Building the Kantorovich potential of three electrons on 8 sites of a triangular lattice

A finite lattice model has three electrons, at most one per site. Along two unit vectors at 60°, the sites are A (4,0), B (5,0), C (1,1), D (2,1), E (3,1), F (4,1), G (0,2), H (3,2):

        A B
   C D E F
  G     H

The gate-screened pair energy 100(1/r − 1/√(r² + 16)) is rounded to w = 76, 35, 28, 17, 13, 10, 9, 6 at squared distances r² = 1, 3, 4, 7, 9, 12, 13, 19. The mean occupations are ρ = A 0.2, B 0.2, C 0.7, D 0.4, E 0.2, F 0.2, G 0.9, H 0.2. A plan is a mixture of configurations (lists of occupied sites) with these means, and V is the least mean repulsion of any plan. No quantum state with these occupations has less.

The pair energies are
   B  C  D  E  F  G  H
A 76 17 35 76 76 10 35
B     9 17 35 76  6 28
C       76 28 13 76 17
D          76 28 35 35
E             76 17 76
F                 9 76
G                   13

Given any potential u on the sites, call a configuration's repulsion minus its sum of u its net energy. If c is the lowest of the 56 net energies, averaging gives V ≥ c + Σ u_i ρ_i. Start from the Hartree potential Σ_{j≠i} w_ij ρ_j, rounded: u = A 88, B 62, C 116, D 123, E 118, F 89, G 78, H 81. The lowest is BCE, with c = 72 − 62 − 116 − 118 = −224, so V ≥ −224 + 288.2 = 64.2.

If every lowest configuration has at most k electrons in a set S, but ρ(S) > k, raising u on S by δ gains δ(ρ(S) − k), until a fuller configuration ties. Each step scans many sets for an S with a large gain. It lists the configurations that are lowest, then one that ties with them soonest and its present net energy.
1. S = CG has ρ = 1.6 but gets 1 from BCE. CEG has 2 there, at 121 − 116 − 118 − 78 = −191, so δ = 33. Now u = (88, 62, 149, 123, 118, 89, 111, 81), c = −257, V ≥ 84.
2. S = BCDGH has ρ = 2.4 but gets 2 from BCE, CEG. BCH has 3 there, at 54 − 62 − 149 − 81 = −238, so δ = 19. Now u = (88, 81, 168, 142, 118, 89, 130, 100), c = −295, V ≥ 91.6.
3. S = ACDF has ρ = 1.5 but gets 1 from BCE, BCH, BDG, CEG. BCD has 2 there, at 102 − 81 − 168 − 142 = −289, so δ = 6. Now u = (94, 81, 174, 148, 118, 95, 130, 100), c = −301, V ≥ 94.6.
4. S = ACDG has ρ = 2.2 but gets at most 2 from BCD, BCE, BCH, BDG, CEG, CFG, DFG. ACG has 3 there, at 103 − 94 − 174 − 130 = −295, so δ = 6. Now u = (100, 81, 180, 154, 118, 95, 136, 100), c = −313, V ≥ 95.8.
5. S = CDGH has ρ = 2.2 but gets 2 from ACG, BCD, BDG, CEG, CFG, DFG. CGH has 3 there, at 106 − 180 − 136 − 100 = −310, so δ = 3. Now u = (100, 81, 183, 157, 118, 95, 139, 103), c = −319, V ≥ 96.4.

The lowest configurations can now be mixed into ρ, and such a plan attains the bound:
probability | configuration | repulsion | sum of u
0.2 | ACG | 17 + 10 + 76 = 103 | 422
0.2 | CEG | 28 + 76 + 17 = 121 | 440
0.2 | CGH | 76 + 17 + 13 = 106 | 425
0.2 | DFG | 28 + 35 + 9 = 72 | 391
0.1 | BCD | 9 + 17 + 76 = 102 | 421
0.1 | BDG | 17 + 6 + 35 = 58 | 377
Hence V = 0.2·103 + 0.2·121 + 0.2·106 + 0.2·72 + 0.1·102 + 0.1·58 = 96.4, which is 47.5 below the mean field, Σ_{i<j} w_ij ρ_i ρ_j = 143.9. Relative to that 47.5, the gap was 68% initially, 26% after step 1, 3.8% after step 3 and 1.3% after step 4.

Other starting points would have given:
trial potential | u, rounded | lowest | V ≥ | gap
zero | 0, 0, 0, 0, 0, 0, 0, 0 | BGH | 47 | 104%
the Fermi–Amaldi potential, 2/3 of Σ_{j≠i} w_ij ρ_j | 58, 41, 77, 82, 79, 59, 52, 54 | BCE | 66.7 | 63%
the potential of ρ less the one unit of charge nearest the site (its own first) | 35, 19, 93, 77, 57, 28, 71, 36 | BDG | 85.8 | 22%